Valence bonds for a Heisenberg magnet on a graph of five sites and five bonds

Site i has spin sᵢ and spin vector Sᵢ (ħ = 1). Enclose the lowest level E₀ of total spin 1/2, for
  (a) H = S₁·S₂ + 3S₁·S₃ + 3S₂·S₃ + 2S₃·S₄ + 2S₄·S₅, with all spins 1/2
  (b) H = 3S₁·S₂ + 2S₁·S₃ + 2S₂·S₃ + 2S₃·S₄ + 2S₄·S₅, with all spins 1/2
  (c) H = S₁·S₂ + S₁·S₃ + S₂·S₃ + 2S₃·S₄ + S₄·S₅, with all spins 1/2

Bounds, including those on percentages, are rounded outwards (lower ones down, upper ones up). Percentages come from the rounded numbers as printed.

(a) Let (i j) be the singlet ↑ᵢ↓ⱼ − ↓ᵢ↑ⱼ, and let the unpaired spin point up. A basis is a = (1 2)(3 4), b = (2 3)(4 5), c = (1 2)(4 5), d = (1 4)(2 3), e = (2 5)(3 4). The operator Tᵢⱼ = ½ − 2Sᵢ·Sⱼ is 1 minus the swap, and crossed bonds reduce by (1 3)(2 4) = (1 2)(3 4) + (1 4)(2 3) and (1 3)↑₂ = (1 2)↑₃ + (2 3)↑₁. It turns a, b, c, d, e into
  T₁₂: 2a, −c, 2c, −a, −a
  T₁₃: a + d, b + c, b + c, a + d, −a − b − c − d
  T₂₃: −d, 2b, −b, 2d, −b
  T₃₄: 2a, −e, −a, −a, 2e
  T₄₅: −c, 2b, 2c, −b, −b
Here H = 11/4 + K/2 with K = −T₁₂ − 3T₁₃ − 3T₂₃ − 2T₃₄ − 2T₄₅, and
  Ka = −9a + 2c
  Kb = −13b − 2c + 2e
  Kc = 2a − 9c
  Kd = 2b − 9d
  Ke = 4a + 8b + 3c + 3d − 4e

The characteristic polynomial is x⁵ + 44x⁴ + 734x³ + 5716x² + 20169x + 24024 = (x + 7)(x + 11)(x³ + 26x² + 189x + 312). At x = −14.34 − u, x³ + 26x² + 189x + 312 is −(u³ + 17.02u² + 60.2268u + 0.548…), which has no zero for u ≥ 0, and at x = −14.33 it has the other sign, about 0.052. The factor x + 11 vanishes at −11 and x + 7 vanishes at −7. So the lowest root lies between −14.34 and −14.33. Hence −4.42 ≤ E₀ ≤ −4.415. The best single pairing, (1 3)(4 5), has −15/4, so resonance supplies between 15% and 16% of E₀.

(b) Here H = 11/4 + K/2 with K = −3T₁₂ − 2T₁₃ − 2T₂₃ − 2T₃₄ − 2T₄₅, and
  Ka = −12a + 2c
  Kb = −10b + c + 2e
  Kc = 2a − 12c
  Kd = 3a + 2b − 6d
  Ke = 5a + 6b + 2c + 2d − 4e

The characteristic polynomial is x⁵ + 44x⁴ + 732x³ + 5648x² + 19520x + 22400 = (x + 10)(x + 14)(x³ + 20x² + 112x + 160). At x = −12 − u, x³ + 20x² + 112x + 160 is −(u³ + 16u² + 64u + 32). The factor x + 14 vanishes at −14 and x + 10 vanishes at −10. The lowest root is −14. Hence E₀ = −17/4 = −4.25. The best single pairing, (1 2)(3 4), has −15/4, so resonance supplies about 12% of E₀. An eigenvector is −a + c.

(c) Here H = 3/2 + K/2 with K = −T₁₂ − T₁₃ − T₂₃ − 2T₃₄ − T₄₅, and
  Ka = −7a + c
  Kb = −5b + 2e
  Kc = 2a − 5c
  Kd = 2a + b − 3d
  Ke = 2a + 3b + c + d − 4e

The characteristic polynomial is x⁵ + 24x⁴ + 218x³ + 928x² + 1833x + 1320 = (x² + 12x + 33)(x³ + 12x² + 41x + 40). At x = −7 − u, x³ + 12x² + 41x + 40 is −(u³ + 9u² + 20u + 2). The lowest root is −6 − √3 ≈ −7.7321. Hence E₀ = −3/2 − √3/2 ≈ −2.3660. The best single pairing, (1 2)(3 4), has −9/4, so resonance supplies about 4.9% of E₀.